Matching powers in a factorization for a sech-type well on the line

(a) A particle on the line has H = −d²/dx² + V with V = −3 sech²x + (25/4) sech⁴x − (33/4) sech⁶x − sech¹⁰x (ħ²/2m = 1). E₀ is its lowest energy. Choose the factorization so as to cancel as much of V as possible. Does it give E₀ exactly?
(b) As in (a), with V = 3 sech²x + (5/4) sech⁴x − (33/4) sech⁶x − 2 sech⁸x − sech¹⁰x.
(c) As in (a), with V = 6 sech²x − (1/2) sech⁴x − 9 sech⁶x − 3 sech⁸x − sech¹⁰x.

Bounds are rounded outwards (lower ones down, upper ones up). Gaps and percentages come from the rounded numbers as printed.

(a) The ground state has no node, so work among even states. Put y = sech²x ∈ (0, 1], so that y′ = −2y tanh x, tanh²x = 1 − y and V = −3y + 25y²/4 − 33y³/4 − y⁵.

For real W(x), integrating ‖ψ′ + Wψ‖² by parts gives H = A†A + U, with A = d/dx + W and U = V + W′ − W². As A†A ≥ 0, E₀ ≥ inf U, and a number lies under U if the difference can be written with no negative term. Take W = (k + by + ay²) tanh x, and cancel the coefficients in U of
  y⁵: a² − 1 = 0, take a = 1
  y⁴: 2ab − a² = 2b − 1 = 0, so b = 1/2
  y³: −2ab + 2ak + b² + 5a − 33/4 = 2k − 4 = 0, so k = 2

With W = (2 + y/2 + y²) tanh x,
  W′ = y − 5y²/2 + 5y³ and W² = 4 − 2y + 9y²/4 − 13y³/4 − y⁵
  U = 3y²/2 − 4
  U + 4 = 3y²/2 ≥ 0
so E₀ ≥ −4, though not with equality, as U isn't constant.

It pays to cancel less. For W = 3y tanh x,
  W′ = 9y² − 6y and W² = 9y² − 9y³
  U = −9y + 25y²/4 + 3y³/4 − y⁵
  U + 19/6 = 19/6 − 9y + 25y²/4 + 3y³/4 − y⁵ = (y − 2/3)²[(1 − y)(35/12 + 7y/3 + y²) + 3/34] + (2809/918)(y − 41/53)² ≥ 0
so E₀ ≥ −19/6 > −3.167.

Upper bound. The mean energy of any trial state is at least E₀. Take ψ = φ = (sech x)^(5/2), so that ψ′/φ = −(5/2) tanh x. Averaging over the normalized φ², ⟨yⁿ⁺¹⟩/⟨yⁿ⟩ = (2n + 5)/(2(n + 3)), so ⟨y⟩ = 5/6, ⟨y²⟩ = 35/48, ⟨y³⟩ = 21/32 and ⟨y⁵⟩ = 143/256. Then
  kinetic = ⟨25/4 − 25y/4⟩ = 25/4 − 125/24 = 25/24
  potential = ⟨−3y + 25y²/4 − 33y³/4 − y⁵⟩ = −5/2 + 875/192 − 693/128 − 143/256 = −3007/768
and E₀ ≤ 25/24 − 3007/768 = −2207/768 < −2.873.

A more flexible state does better. Take ψ = (1 + 4y/3)φ with φ = (sech x)^(3/2), so that ψ′/φ = (−3/2 − 14y/3) tanh x. Averaging over the normalized φ², ⟨yⁿ⁺¹⟩/⟨yⁿ⟩ = (2n + 3)/(2(n + 2)), so ⟨y⟩ = 3/4, ⟨y²⟩ = 5/8, ⟨y³⟩ = 35/64, ⟨y⁴⟩ = 63/128, ⟨y⁵⟩ = 231/512, ⟨y⁶⟩ = 429/1024 and ⟨y⁷⟩ = 6435/16384. Then
  norm = ⟨1 + 8y/3 + 16y²/9⟩ = 1 + 2 + 10/9 = 37/9
  kinetic = ⟨9/4 + 47y/4 + 70y²/9 − 196y³/9⟩ = 9/4 + 141/16 + 175/36 − 1715/144 = 289/72
  potential = ⟨−3y − 7y²/4 + 37y³/12 − 98y⁴/9 − 47y⁵/3 − 8y⁶/3 − 16y⁷/9⟩ = −9/4 − 35/32 + 1295/768 − 343/64 − 3619/512 − 143/128 − 715/1024 = −48847/3072
and E₀ ≤ (289/72 − 48847/3072)/(37/9) < −2.891.

So −3.167 ≤ E₀ ≤ −2.891, a gap of 9.5% of the binding energy. Numerically (uncertified) E₀ ≈ −2.8967. On the same scale the lower bounds −4.000 and −3.167 miss it by 38% and 9.3%, and the upper bounds −2.873 and −2.891 by 0.82% and 0.20%.

(b) Put y = sech²x ∈ (0, 1], so that y′ = −2y tanh x, tanh²x = 1 − y and V = 3y + 5y²/4 − 33y³/4 − 2y⁴ − y⁵.

Take W = (k + by + ay²) tanh x, and cancel the coefficients in U of
  y⁵: a² − 1 = 0, take a = 1
  y⁴: −a² + 2ab − 2 = 2b − 3 = 0, so b = 3/2
  y³: −2ab + 2ak + b² + 5a − 33/4 = 2k − 4 = 0, so k = 2

With W = (2 + 3y/2 + y²) tanh x,
  W′ = −y + y²/2 + 5y³ and W² = 4 + 2y + y²/4 − 13y³/4 − 2y⁴ − y⁵
  U = 3y²/2 − 4
  U + 4 = 3y²/2 ≥ 0
so E₀ ≥ −4, though not with equality, as U isn't constant.

It pays to cancel less. For W = 4y tanh x,
  W′ = 12y² − 8y and W² = 16y² − 16y³
  U = −5y − 11y²/4 + 31y³/4 − 2y⁴ − y⁵
  U + 3 = 3 − 5y − 11y²/4 + 31y³/4 − 2y⁴ − y⁵ = (1 − y)[(y − 5/6)²(7/3 + 14y/3 + y²) + (149/108 − 73y/54)] ≥ 0
so E₀ ≥ −3.

Upper bound. Take ψ = φ = sech³x, so that ψ′/φ = −3 tanh x. Averaging over the normalized φ², ⟨yⁿ⁺¹⟩/⟨yⁿ⟩ = 2(n + 3)/(2n + 7), so ⟨y⟩ = 6/7, ⟨y²⟩ = 16/21, ⟨y³⟩ = 160/231, ⟨y⁴⟩ = 640/1001 and ⟨y⁵⟩ = 256/429. Then
  kinetic = ⟨9 − 9y⟩ = 9 − 54/7 = 9/7
  potential = ⟨3y + 5y²/4 − 33y³/4 − 2y⁴ − y⁵⟩ = 18/7 + 20/21 − 40/7 − 1280/1001 − 256/429 = −370/91
and E₀ ≤ 9/7 − 370/91 = −253/91 < −2.780.

So −3.000 ≤ E₀ ≤ −2.780, a gap of 7.8% of the binding energy. Numerically (uncertified) E₀ ≈ −2.8271. On the same scale the lower bounds −4.000 and −3.000 miss it by 41% and 6.1%, and the upper by 1.7%.

(c) Put y = sech²x ∈ (0, 1], so that y′ = −2y tanh x, tanh²x = 1 − y and V = 6y − y²/2 − 9y³ − 3y⁴ − y⁵.

Take W = (k + by + ay²) tanh x, and cancel the coefficients in U of
  y⁵: a² − 1 = 0, take a = 1
  y⁴: −a² + 2ab − 3 = 2b − 4 = 0, so b = 2
  y³: −2ab + 2ak + b² + 5a − 9 = 2k − 4 = 0, so k = 2

With W = (2 + 2y + y²) tanh x,
  W′ = −2y + 2y² + 5y³ and W² = 4 + 4y − 4y³ − 3y⁴ − y⁵
  U = 3y²/2 − 4
  U + 4 = 3y²/2 ≥ 0
so E₀ ≥ −4, though not with equality, as U isn't constant.

It pays to cancel less. For W = (9y/2) tanh x,
  W′ = 27y²/2 − 9y and W² = 81y²/4 − 81y³/4
  U = −3y − 29y²/4 + 45y³/4 − 3y⁴ − y⁵
  U + 3 = 3 − 3y − 29y²/4 + 45y³/4 − 3y⁴ − y⁵ = (1 − y)[(y − 5/6)²(3/2 + 17y/3 + y²) + (47/24 − 155y/108)] ≥ 0
so E₀ ≥ −3.

Upper bound. Take ψ = φ = (sech x)^(7/2), so that ψ′/φ = −(7/2) tanh x. Averaging over the normalized φ², ⟨yⁿ⁺¹⟩/⟨yⁿ⟩ = (2n + 7)/(2(n + 4)), so ⟨y⟩ = 7/8, ⟨y²⟩ = 63/80, ⟨y³⟩ = 231/320, ⟨y⁴⟩ = 429/640 and ⟨y⁵⟩ = 1287/2048. Then
  kinetic = ⟨49/4 − 49y/4⟩ = 49/4 − 343/32 = 49/32
  potential = ⟨6y − y²/2 − 9y³ − 3y⁴ − y⁵⟩ = 21/4 − 63/160 − 2079/320 − 1287/640 − 1287/2048 = −43827/10240
and E₀ ≤ 49/32 − 43827/10240 < −2.748.

So −3.000 ≤ E₀ ≤ −2.748, a gap of 9.0% of the binding energy. Numerically (uncertified) E₀ ≈ −2.7990. On the same scale the lower bounds −4.000 and −3.000 miss it by 43% and 7.2%, and the upper by 1.8%.